Quantum bond vibrations in a C₁₉H₁₃ skeleton with one five-membered ring, one six-membered ring and two seven-membered rings

In a Su–Schrieffer–Heeger model without Coulomb terms, 19 π electrons in all, each of spin ½, move on 19 carbon atoms, bonded along 1–2–3–4–5–1, 3–10–9–8–7–6–4, 6–19–18–17–16–15–7, 8–14–13–12–11–9. The one-electron matrix h has −t on each of the 22 bonds, and each t is the coordinate of its own untruncated oscillator, with the potential (t − 1)²/κ and the quantum ω. In units of an unstrained bond's hopping, κ = 1 and ω = 0.05. Enclose the ground energy E, counted from the free oscillators' zero-point energy.

Bounds are rounded outwards (lower ones down, upper ones up), and both terms of a bond's energy are rounded so as to lower it. The tables' gaps come from the printed numbers.

At t = 1, det(x + h) = x¹⁹ − 22x¹⁷ + 200x¹⁵ − 2x¹⁴ − 979x¹³ + 26x¹² + 2818x¹¹ − 128x¹⁰ − 4887x⁹ + 294x⁸ + 5019x⁷ − 312x⁶ − 2874x⁵ + 114x⁴ + 809x³ + 20x² − 86x − 10. The occupied Hückel levels are −2.494, −2.089, −1.971, −1.458, −1.373, −1.287, −0.936, −0.806, −0.548, 0.132, the last singly, which before rounding give −25.790. A Lewis structure that doubles 1–5, 3–10, 4–6, 7–15, 8–14, 9–11, 12–13, 16–17, 18–19, at t = 2, gives E ≤ −9·3 = −27.

At any geometry the electrons' energy is at least −tr|X|, with X = h − μ, and tr|X| ≤ tr(A + XA⁻¹X)/2 for every matrix A > 0. That is quadratic in the t's, so H lies above a set of softened harmonic oscillators. For μ = 0 and a diagonal A, each atom adds −A/2. A bond gains −ct², with c the mean of 1/A on its two atoms, and its ground energy is −c/(1 − κc) + (ω/2)(√(1 − κc) − 1).
A = 2.5, as in McClelland's bound, gives E ≥ −19·1.25 − 22(0.6667 + 0.0057) = −38.5428. Better, take A = 2.4 on the 13 atoms with two bonds and 2.8 on the six atoms with three bonds:
nine bonds of type 2–2: c = 5/12, 1 − κc = 7/12, energy −0.7143 − 0.006
eight bonds of type 2–3: c = 65/168, 1 − κc = 103/168, energy −0.6311 − 0.0055
five bonds of type 3–3: c = 5/14, 1 − κc = 9/14, energy −0.5556 − 0.005
So E ≥ −(13·2.4 + 6·2.8)/2 − 9·0.7203 − 8·0.6366 − 5·0.5606 = −38.3785.

From above, relaxing the bonds to t = 1 + κp, with p the bond order, moves the levels to −3.86, −3.31, −3.17, −2.32, −2.21, −2.09, −1.57, −1.25, −0.92, 0.23, at an elastic cost of 7.698. From the unrounded levels, that determinant gives E ≤ −33.474, and mixing in states with one phonon and one electron–hole pair gives E ≤ −33.528 (50 ms). The tables give upper minus lower bound relative to the upper bound's gain over Hückel, here 7.738. The choice A = |X|, with μ at the Fermi level, makes the inequality exact at one geometry, but here μ lies on the half-filled level, so |X| is singular. The first two rows are worked above, and the last bound is a separate certificate with a full matrix A.
A | E ≥ | gap
a number | −38.5428 | 65%
by number of bonds | −38.3785 | 63%
optimized (0.5 s) | −33.950 | 5.5%

The optimized A leaves frequencies of 0.06 to 0.80 times ω. Against the determinant it loses 0.476, 48% of that in the potential's minimum and 52% in zero-point energy, while the phonon admixture gains 0.054. Uncertified:
bonds | relaxed t | mean t in the lower bound
1–2 | 1.67 | 1.70
1–5 | 1.63 | 1.59
2–3 | 1.57 | 1.53
3–4 | 1.42 | 1.40
3–10 | 1.59 | 1.62
4–5 | 1.63 | 1.65
4–6 | 1.48 | 1.46
6–7 | 1.53 | 1.51
6–19 | 1.54 | 1.55
7–8 | 1.43 | 1.42
7–15 | 1.58 | 1.58
8–9 | 1.51 | 1.52
8–14, 17–18 | 1.60 | 1.60
9–10 | 1.56 | 1.52
9–11 | 1.53 | 1.55
11–12 | 1.74 | 1.72
12–13 | 1.58 | 1.59
13–14 | 1.71 | 1.70
15–16 | 1.66 | 1.64
16–17 | 1.64 | 1.62
18–19 | 1.70 | 1.67

one change | range of relaxed t | E ≥, optimized A | E ≤ | gap
ω = 0.03 | as above | −33.850 | −33.507 | 4.4%
ω = 0.3 | as above | −35.049 | −33.745 | 16%
ω = 0.5 | as above | −35.808 | −33.883 | 24%
ω = 1 | as above | −37.514 | −34.156 | 40%
κ = 0.1 | 1.04 to 1.07 | −26.638 | −26.565 | 9.4%
κ = 0.2 | 1.09 to 1.14 | −27.454 | −27.340 | 7.4%
κ = 0.3 | 1.13 to 1.22 | −28.266 | −28.114 | 6.5%
κ = 1.2 | 1.49 to 1.89 | −35.599 | −35.074 | 5.7%
κ = 1.5 | 1.52 to 2.20 | −38.102 | −37.401 | 6.0%